Symmetry sectors of the Hubbard model on a square

The bonds ⟨ij⟩ are 1–2, 1–4, 2–3, 3–4. N electrons hop with amplitude −t, and a doubly occupied site costs U. Enclose the lowest eigenvalue E₀, and find its symmetry, for
  (a) N = 6; t = 1; U = 4
  (b) N = 6; t = 1; U = 6
  (c) N = 6; t = 1; U = 8

Bounds are rounded outwards (lower ones down, upper ones up), and the distance from E₀ to the levels of any other sector is rounded down.

(a) Label an empty site 0 and a full one 2, and order the creation operators by site, ↑ before ↓. A symmetry relabels them, and reordering gives a sign. Take Sᶻ = 0, which every multiplet has. Split the 16 states by their signs under the site swap (1 2)(3 4), the site swap (1 3)(2 4) and ↑ ↔ ↓. In a sector, the amplitudes of a few configurations fix the rest, and each row below gives Hψ at one of them. Sector (+ + +) is empty.

Sector (+ + −), on 2220, 22↑↓, 2↑2↓, 2↑↓2: [[12, −2, 0, −2], [−2, 8, 2, 0], [0, 2, 8, 2], [−2, 0, 2, 8]]. Its characteristic polynomial is x⁴ − 36x³ + 464x² − 2528x + 4864 = (x − 8)(x³ − 28x² + 240x − 608). At x = 4.58 − u, x³ − 28x² + 240x − 608 is −(u³ + 14.26u² + 46.4492u + 0.0672…), which has no zero for u ≥ 0, and at x = 4.59 it has the other sign, about 0.40. The factor x − 8 vanishes at 8. So the lowest root lies between 4.58 and 4.59.

Sector (+ − +), on 2↑2↓, 2↑↓2: [[8, 2], [2, 8]]. Each diagonal entry, less the sizes of the rest of its row, gives the start of a Gershgorin disc: 6, 6. So no level is below 6.

Sector (+ − −), on 2220, 22↑↓: [[12, −2], [−2, 8]]. Gershgorin's discs start at 10, 6. So no level is below 6.

Sector (− + +), on 22↑↓, 2↑↓2: [[8, 0], [0, 8]]. Gershgorin's discs start at 8, 8. So no level is below 8.

Sector (− + −), on 2220, 2↑2↓: [[12, 0], [0, 8]]. Gershgorin's discs start at 12, 8. So no level is below 8.

Sector (− − +), on 22↑↓, 2↑2↓: [[8, 2], [2, 8]]. Gershgorin's discs start at 6, 6. So no level is below 6.

Sector (− − −), on 2220, 2↑↓2: [[12, 2], [2, 8]]. Gershgorin's discs start at 10, 6. So no level is below 6.

So 4.58 ≤ E₀ ≤ 4.59, in sector (+ + −). Every level of the other sectors is at least 1.41 higher. Under ↑ ↔ ↓, total spin S has the sign (−1)^(N/2 − S), and only S = 0 and 1 occur. The spin is 0.

(b) Split the 16 states by their signs under the site swap (1 2)(3 4), the site swap (1 3)(2 4) and ↑ ↔ ↓. Sector (+ + +) is empty.

Sector (+ + −), on 2220, 22↑↓, 2↑2↓, 2↑↓2: [[18, −2, 0, −2], [−2, 12, 2, 0], [0, 2, 12, 2], [−2, 0, 2, 12]]. Its polynomial is x⁴ − 54x³ + 1064x² − 9072x + 28224 = (x − 14)(x − 12)(x² − 28x + 168). The lowest root is 14 − 2√7 ≈ 8.7085.

Sector (+ − +), on 2↑2↓, 2↑↓2: [[12, 2], [2, 12]]. Gershgorin's discs start at 10, 10. So no level is below 10.

Sector (+ − −), on 2220, 22↑↓: [[18, −2], [−2, 12]]. Gershgorin's discs start at 16, 10. So no level is below 10.

Sector (− + +), on 22↑↓, 2↑↓2: [[12, 0], [0, 12]]. Gershgorin's discs start at 12, 12. So no level is below 12.

Sector (− + −), on 2220, 2↑2↓: [[18, 0], [0, 12]]. Gershgorin's discs start at 18, 12. So no level is below 12.

Sector (− − +), on 22↑↓, 2↑2↓: [[12, 2], [2, 12]]. Gershgorin's discs start at 10, 10. So no level is below 10.

Sector (− − −), on 2220, 2↑↓2: [[18, 2], [2, 12]]. Gershgorin's discs start at 16, 10. So no level is below 10.

So E₀ = 14 − 2√7 ≈ 8.7085, in sector (+ + −). Every level of the other sectors is at least 1.29 higher. The spin is 0.

(c) Split the 16 states by their signs under the site swap (1 2)(3 4), the site swap (1 3)(2 4) and ↑ ↔ ↓. Sector (+ + +) is empty.

Sector (+ + −), on 2220, 22↑↓, 2↑2↓, 2↑↓2: [[24, −2, 0, −2], [−2, 16, 2, 0], [0, 2, 16, 2], [−2, 0, 2, 16]]. Its polynomial is x⁴ − 72x³ + 1904x² − 21952x + 93184 = (x − 16)(x³ − 56x² + 1008x − 5824). At x = 12.79 − u, x³ − 56x² + 1008x − 5824 is −(u³ + 17.63u² + 66.2723u + 0.148…), and at x = 12.8 it is 0.512. The factor x − 16 vanishes at 16. So the lowest root lies between 12.79 and 12.8.

Sector (+ − +), on 2↑2↓, 2↑↓2: [[16, 2], [2, 16]]. Gershgorin's discs start at 14, 14. So no level is below 14.

Sector (+ − −), on 2220, 22↑↓: [[24, −2], [−2, 16]]. Gershgorin's discs start at 22, 14. So no level is below 14.

Sector (− + +), on 22↑↓, 2↑↓2: [[16, 0], [0, 16]]. Gershgorin's discs start at 16, 16. So no level is below 16.

Sector (− + −), on 2220, 2↑2↓: [[24, 0], [0, 16]]. Gershgorin's discs start at 24, 16. So no level is below 16.

Sector (− − +), on 22↑↓, 2↑2↓: [[16, 2], [2, 16]]. Gershgorin's discs start at 14, 14. So no level is below 14.

Sector (− − −), on 2220, 2↑↓2: [[24, 2], [2, 16]]. Gershgorin's discs start at 22, 14. So no level is below 14.

So 12.79 ≤ E₀ ≤ 12.8, in sector (+ + −). Every level of the other sectors is at least 1.20 higher. The spin is 0.